A moment hierarchy for spins 5/2 on a truncated cuboctahedron

All 48 sites have spin s = 5/2. H = Σ J Sᵢ·Sⱼ over 72 bonds:
J = 1 on the path 1–2–…–48, 1–8, 1–10, 2–43, 3–44, 4–7, 5–24, 6–21, 9–14, 11–38, 12–37, 13–16, 15–20, 17–32, 18–31, 19–22, 23–26, 25–46, 27–30, 28–47, 29–34, 33–36, 35–40, 39–42, 41–48, 45–48
It has 2.2×10³⁷ states and 48 site symmetries. Enclose its ground-state energy E₀.

Bounds are rounded outwards (lower ones down, upper ones up). Gaps and percentages come from the printed bounds.

Luttinger–Tisza. The matrix J has det(x − J) = x⁴(x + 3)(x + 2)²(x + 1)⁴(x − 1)⁴(x − 2)²(x − 3)(x² + 2x − 2)³(x² − 2x − 2)³(x³ − x² − 4x + 2)³(x³ + x² − 4x − 2)³. Its lowest eigenvalue is −3, so J + μ ⪰ 0 for μ = 3. Then H + ½Σ μSᵢ² is a sum of squares, and E₀ ≥ −½Σ μ s(s+1) = −½(48×3×8.75) ≥ −630.00. With s² instead, unentangled states have ⟨H⟩ ≥ −450.00.

Or split H into solvable pieces and their symmetry images, and add up the minima. S(A) sums the spins on the sites A:
  0.5 S₁·S(2,8,10) ≥ −0.5×(5/2)×(15/2 + 1) = −10.625 [48 images]
Pairs in several pieces get their full J: 2×0.5 = 1 on 1–2, 1–8, 1–10 (and pairs equivalent by symmetry). So E₀ ≥ −48×10.625 = −510. Luttinger–Tisza's optimum would make 0.5 S₁·S(2,8,10) ≈ −13.1, below its minimum.

Matrix-product states of spin 0 keeping 10, 30, 100 and 300 multiplets (580 s) certify E₀ ≤ −474.30, −484.08, −488.56 and −490.27. From below, minimize ⟨H⟩ over moments that obey ⟨O†O⟩ ≥ 0 for O in a growing span of operators, and two commutator conditions that any ground state meets. Quadratics are Sᵢ·Sⱼ, Sᵢ×Sⱼ and the symmetric traceless tensors SᵢᵃSⱼᵇ (also with i = j). Gaps are relative to the best trial energy, −490.27:
  the identity and the 48 spins, which is Luttinger–Tisza with the best μ (33 moments, <0.1 s): E₀ ≥ −630.00, gap 29%
  + quadratics on the 72 bonds (342 moments, 0.4 s): E₀ ≥ −494.96, gap 0.96%
  + quadratics on 192 pairs within distance 2 (1407 moments, 8 s): E₀ ≥ −493.68, gap 0.70%
  + ⟨[H, Sᵢ·Sⱼ×Sₖ]⟩ = 0 on connected sites (1407 moments, 8 s): no gain at this precision
  + ⟨[O†, [H, O]]⟩ ≥ 0 on bonds (1407 moments, 9 s): no gain at this precision
So −10.285 ≤ E₀/48 ≤ −10.213. Entanglement gains at least −450 + 490.27 = 40.27, and the enclosure's width, 3.41, is 8.5% of that.

The quadratics gain 136.32 in reaching −493.68. That bound falls to −504.46 (8% of the gain lost) without Sᵢ·Sⱼ, falls to −596.78 (76% of the gain lost) without Sᵢ×Sⱼ and barely changes without the tensors.

Uncertified mean ⟨Sᵢ·Sⱼ⟩ in the last relaxation (trial state in brackets), for 336 of the 1128 pairs:
  distance 1: −6.80 (−6.71) on 24 pairs like 1–2, −6.89 (−6.88) on 24 pairs like 1–8, −6.88 (−6.84) on 24 pairs like 1–10
  distance 2: 5.78 (5.80) on 48 pairs like 1–3, 6.03 (6.05) on 24 pairs like 1–9, 5.73 (5.74) on 48 pairs like 1–11
  distance 3: −5.69 (−5.70) on 24 pairs like 1–4
  distance 4: 5.54 (5.50) on 48 pairs like 1–5
  distance 5: −5.45 (−5.44) on 24 pairs like 1–16
  distance 6: 5.36 (5.34) on 48 pairs like 1–17
The pieces' gap of 4.0% arises as the trial state's unrounded correlations give 0.5 S₁·S(2,8,10) ≈ −10.21 against −10.625.

With ⟨H⟩ at most the trial energy, quadratics and commutators certify that in any ground state ⟨Sᵢ·Sⱼ⟩, averaged over the 24 pairs like 1–2, is in [−6.99, −6.41], below the unentangled limit −6.25. Likewise S(S+1) ≤ 72.6, so the total spin is at most 8. As no loop is frustrated, Lieb–Mattis does better, and gives exactly 0.